Lower bounds from smaller clusters, for charges (−1, −2, +5, −2) of masses (2, 2, 1, 1)

Four point charges move in continuous three-dimensional space, with H = Σ pᵢ²/2mᵢ + Σᵢ<ⱼ qᵢqⱼ/rᵢⱼ and ħ = 1. Particles 1 to 4 have charges −1, −2, +5, −2 and masses 2, 2, 1, 1. E is the bottom of the spectrum, at zero total momentum. Labels such as 13 name groups of particles. Bound E by splitting H.

Bounds are rounded outwards (lower ones down, upper ones up). Gaps, and percentages of them, come from the printed numbers.

If H is split into pieces, E is at least the sum of their ground energies. An attraction −g/r with kinetic energy νk²/2, where the momentum k is conjugate to the separation, has the ground energy −g²/(2ν). An isolated pair has ν = 1/mᵢ + 1/mⱼ:
attracting pairs | g | ν | energy alone
13 | 5 | 1.5 | −25/3
23 | 10 | 1.5 | −100/3
34 | 10 | 2 | −25

Drop the repulsions (12, 14, 24) and divide each particle's kinetic energy equally among its attractions. Rounded down, the pairs get ν₁₃ = ν₂₃ = 5/6; ν₃₄ = 4/3, so E ≥ −½[25/(5/6) + 100/(5/6) + 100/(4/3)] = −112.50. Better, particle 3 gives 0.1 to 13, 0.7 to 23 and 0.2 to 34. Then ν₁₃ = 0.6; ν₂₃ = ν₃₄ = 1.2, and E ≥ −½[25/0.6 + 2 × 100/1.2] ≥ −104.17.

At zero total momentum p₁ can be eliminated, and any combination Σcₙpₙ with cⱼ − cᵢ = 1 (and c₁ = 0) is conjugate to the separation of i and j. A semidefinite program picks
k₁₃ = 0.79p₂ + p₃ + 0.79p₄, ν₁₃ = 1.019
k₂₃ = −0.51p₂ + 0.49p₃ + 0.09p₄, ν₂₃ = 1.347
k₃₄ = −0.06p₂ − 0.3p₃ + 0.7p₄, ν₃₄ = 1.731
To three decimals, Σνk² is 0.993p₂² + 1.498p₃² + 1.495p₄² + 0.999p₂·p₃ + 1.003p₂·p₄ + 1.002p₃·p₄, and twice the kinetic energy is p₂² + 1.5p₃² + 1.5p₄² + p₂·p₃ + p₂·p₄ + p₃·p₄. Unrounded, the latter minus the former is positive semidefinite. So E ≥ −½[25/1.019 + 100/1.347 + 100/1.731] ≥ −78.28.

A triple can also keep part of a repulsion. Each takes a positive part of the kinetic form, which fixes its three ν (rounded here, with their shares of the isolated values; the rest of each is spent in triples that lack that pair). Its energy is at least inf (hφ)/φ for its Hamiltonian h and any φ > 0 (Barta). Here log φ is a polynomial of 255 terms in compactified distances, and Bernstein expansions verify the infimum. With optimized shares:
123: potential −2.6/r₁₃ − 2.8/r₂₃ + 2/r₁₂, with ν₁₃ = 0.6142 (41%), ν₂₃ = 0.4252 (28%), ν₁₂ = 0.2654 (27%). Its pair 23 alone would have −9.219, and the triple is above −10.064.
134: potential −2.4/r₁₃ − 2.7/r₃₄ + 2/r₁₄, with ν₁₃ = 0.6021 (40%), ν₃₄ = 0.5713 (29%), ν₁₄ = 0.4312 (29%). Its pair 34 alone would have −6.380, and the triple is above −6.972.
234: potential −7.2/r₂₃ − 7.3/r₃₄ + 4/r₂₄, with ν₂₃ = 1.061 (71%), ν₃₄ = 1.394 (70%), ν₂₄ = 0.864 (58%). Its pair 23 alone would have −24.43, and the triple is above −32.005.
So E ≥ −10.064 − 6.972 − 32.005 ≥ −49.05.

From above, 200 correlated Gaussians give E ≤ −48.19, in ball arithmetic. Relative to that energy:
pieces | E ≥ | gap | seconds
pairs, equal shares | −112.50 | 133% | –
pairs, tuned shares | −104.17 | 116% | –
pairs, mixed momenta | −78.28 | 62% | 0.05
triples | −49.05 | 1.8% | 50
Thus −49.05 ≤ E ≤ −48.19, from the row for triples. Triples close 97% of the gap that pairs leave.

The rest is uncertified. The triples' own trial energies add up to −48.87, so up to about 21% of their gap comes from bounding them, and the rest from the splitting. With the repulsions dropped, the best triples would give about −76.6. In the Gaussian state the repulsion is 3.84 (12), 3.34 (14) and 13.1 (24), or 67% of the pairs' gap of 30.09. Each triple's mean in that state exceeds its bound. The last column is the loss, relative to |E|, of the best splitting without that triple and its copies.
triple | mean | excess, over all copies | loss without it
123 | −9.774 | 0.290 | 12%
134 | −6.684 | 0.288 | 9.1%
234 | −31.737 | 0.268 | 33%

The relaxations' optimal ⟨1/r⟩, beside the Gaussian state's:
pairs | coupling | pairs' optimum | triples' optimum | Gaussians
12 | +2 | dropped | 2.1 | 1.92
13 | −5 | 4.91 | 2.5 | 2.08
14 | +2 | dropped | 1.7 | 1.67
23 | −10 | 7.42 | 6.4 | 6.39
24 | +4 | dropped | 3.2 | 3.27
34 | −10 | 5.78 | 4.2 | 4.23